Casimir bounds for a Heisenberg magnet on a graph of eleven sites and 14 bonds

Site i has spin sᵢ and spin vector Sᵢ (ħ = 1). Enclose the lowest eigenvalue E₀ of
  (a) H = S₁·S₂ + 2S₂·S₃ + 2S₃·S₄ + 2S₃·S₅ + S₃·S₆ + 2S₄·S₇ + 2S₄·S₈ + 2S₅·S₆ + 2S₅·S₈ + 2S₆·S₉ + S₇·S₈ + 2S₇·S₉ + 2S₈·S₁₀ + S₁₀·S₁₁, with spin 3/2 on sites 1, 2, 6, 7, 9, 10 and 11; 1/2 on sites 3, 4, 5 and 8
  (b) H = S₁·S₂ + S₂·S₃ + S₃·S₄ + S₃·S₅ + S₃·S₆ + 2S₄·S₇ + S₄·S₈ + 2S₅·S₆ + S₅·S₈ + S₆·S₉ + S₇·S₈ + S₇·S₉ + S₈·S₁₀ + S₁₀·S₁₁, with spin 2 on sites 1 and 11; 1 on sites 2, 3, 6, 7, 8, 9 and 10; 3/2 on sites 4 and 5

Bounds are rounded outwards (lower ones down, upper ones up). Percentages come from the rounded numbers as printed.

(a) Giving each term its own lowest eigenvalue, E₀ ≥ −41. Larger blocks can do better, and the addition of angular momenta solves some of them.

If the spins of two groups of sites add up to p ≥ q, the scalar product of their spin vectors is at least −q(p + 1). Allowing stars (a site with some of its neighbours), write H as the sum of the left sides in
  S₄·S₇ ≥ −(1/2)·(5/2) = −5/4
  S₅·S₆ ≥ −5/4
  S₂·(S₁ + S₃) ≥ −(3/2)·3 = −9/2
  S₃·(S₂ + S₄ + S₅ + S₆) ≥ −(1/2)·5 = −5/2
  S₄·(S₃ + S₇ + S₈) ≥ −(1/2)·(7/2) = −7/4
  S₅·(S₃ + S₆ + S₈) ≥ −7/4
  S₈·(S₄ + S₅ + S₇ + S₁₀) ≥ −5/2
  2S₉·(S₆ + S₇) ≥ −2·(3/2)·4 = −12
  S₁₀·(S₈ + S₁₁) ≥ −9/2
The shared terms add up: 1 + 1 = 2 for S₄·S₇, S₅·S₆, S₂·S₃, S₃·S₄, S₃·S₅, S₄·S₈, S₅·S₈, S₈·S₁₀. So E₀ ≥ −32. Allowing fully connected groups gains nothing. Allowing bipartite blocks (two groups with every bond between them) gains nothing.

For an upper bound, take the state with
  S₁ + S₃ (spin 2) and S₂ coupled to spin 1/2 up, with scalar product −9/2 and ⟨S₁ᶻ⟩ = 3/4, ⟨S₂ᶻ⟩ = −1/2, ⟨S₃ᶻ⟩ = 1/4
  S₄ + S₅ + S₉ (spin 5/2) and S₆ + S₇ (spin 3) coupled to spin 1/2 up, with scalar product −10 and ⟨S₄ᶻ⟩ = ⟨S₅ᶻ⟩ = −1/6, ⟨S₆ᶻ⟩ = ⟨S₇ᶻ⟩ = 2/3, ⟨S₉ᶻ⟩ = −1/2
  S₈ + S₁₁ (spin 2) and S₁₀ coupled to spin 1/2 up, with scalar product −9/2 and ⟨S₈ᶻ⟩ = 1/4, ⟨S₁₀ᶻ⟩ = −1/2, ⟨S₁₁ᶻ⟩ = 3/4
In a group of sites at its largest spin p, Sᵢ acts as sᵢ/p times the group's spin, and an inner bond gives sᵢsⱼ. The moments follow from a rule: if spins p and q are coupled to total spin S with Sᶻ = S, the first has the mean z component [S(S+1) + p(p+1) − q(q+1)]/(2S + 2). A bond between separate factors of the state gives ⟨Sᵢᶻ⟩⟨Sⱼᶻ⟩. This gives ⟨H⟩ = −27/8 + 2·(−9/8) + 2·(1/4)·(−1/6) + 2·(1/4)·(−1/6) + (1/4)·(2/3) + 2·(−1) + 2·(−1/6)·(1/4) + 2·(−1) + 2·(−1/6)·(1/4) + 2·(−3) + (2/3)·(1/4) + 2·(−3) + 2·(−9/8) − 27/8 = −109/4 = −27.25.

Hence −32 ≤ E₀ ≤ −27.25, a gap of 17% of the trial energy's depth below the spectrum's mean (at 0).

(b) Term by term, E₀ ≥ −38.

Allowing stars, write H as the sum of the left sides in
  S₂·(S₁ + S₃) ≥ −1·4 = −4
  S₄·(S₃ + S₇ + S₈) ≥ −(3/2)·4 = −6
  S₅·(S₃ + S₆ + S₈) ≥ −6
  S₆·(S₃ + S₅ + S₉) ≥ −1·(9/2) = −9/2
  S₇·(S₄ + S₈ + S₉) ≥ −9/2
  S₁₀·(S₈ + S₁₁) ≥ −4
Here 1 + 1 = 2 for S₄·S₇, S₅·S₆. So E₀ ≥ −29.

Over all pairs of a group with total spin S, Σ Sᵢ·Sⱼ = [S(S+1) − Σ sᵢ(sᵢ+1)]/2. Allowing fully connected groups, write H as the sum of the left sides in
  S₂·(S₁ + S₃) ≥ −4
  S₄·(S₃ + S₇) ≥ −9/2
  S₅·(S₆ + S₈) ≥ −9/2
  S₉·(S₆ + S₇) ≥ −1·3 = −3
  S₁₀·(S₈ + S₁₁) ≥ −4
  S₃·S₅ + S₃·S₆ + S₅·S₆ ≥ (3/4 − 2·2 − 15/4)/2 = −7/2
  S₄·S₇ + S₄·S₈ + S₇·S₈ ≥ (3/4 − 15/4 − 2·2)/2 = −7/2
Here 1 + 1 = 2 for S₄·S₇, S₅·S₆. So E₀ ≥ −27. Allowing bipartite blocks gains nothing.

For an upper bound, take the state with
  S₁ + S₃ (spin 3) and S₂ coupled to spin 2 up, with scalar product −4 and ⟨S₁ᶻ⟩ = 16/9, ⟨S₂ᶻ⟩ = −2/3, ⟨S₃ᶻ⟩ = 8/9
  S₄ + S₉ (spin 5/2) and S₇ coupled to spin 3/2 down, with scalar product −7/2 and ⟨S₄ᶻ⟩ = −63/50, ⟨S₇ᶻ⟩ = 3/5, ⟨S₉ᶻ⟩ = −21/25
  S₅ and S₆ coupled to spin 1/2 down, with scalar product −5/2 and ⟨S₅ᶻ⟩ = −5/6, ⟨S₆ᶻ⟩ = 1/3
  S₈ + S₁₁ (spin 3) and S₁₀ coupled to spin 2 up, with scalar product −4 and ⟨S₈ᶻ⟩ = 8/9, ⟨S₁₀ᶻ⟩ = −2/3, ⟨S₁₁ᶻ⟩ = 16/9
This gives ⟨H⟩ = −8/3 − 4/3 + (8/9)·(−63/50) + (8/9)·(−5/6) + (8/9)·(1/3) + 2·(−21/10) + (−63/50)·(8/9) + 2·(−5/2) + (−5/6)·(8/9) + (1/3)·(−21/25) + (3/5)·(8/9) − 7/5 − 4/3 − 8/3 ≤ −21.7718.

Hence −27 ≤ E₀ ≤ −21.7718, a gap of 24% of the trial energy's depth below the spectrum's mean (at 0).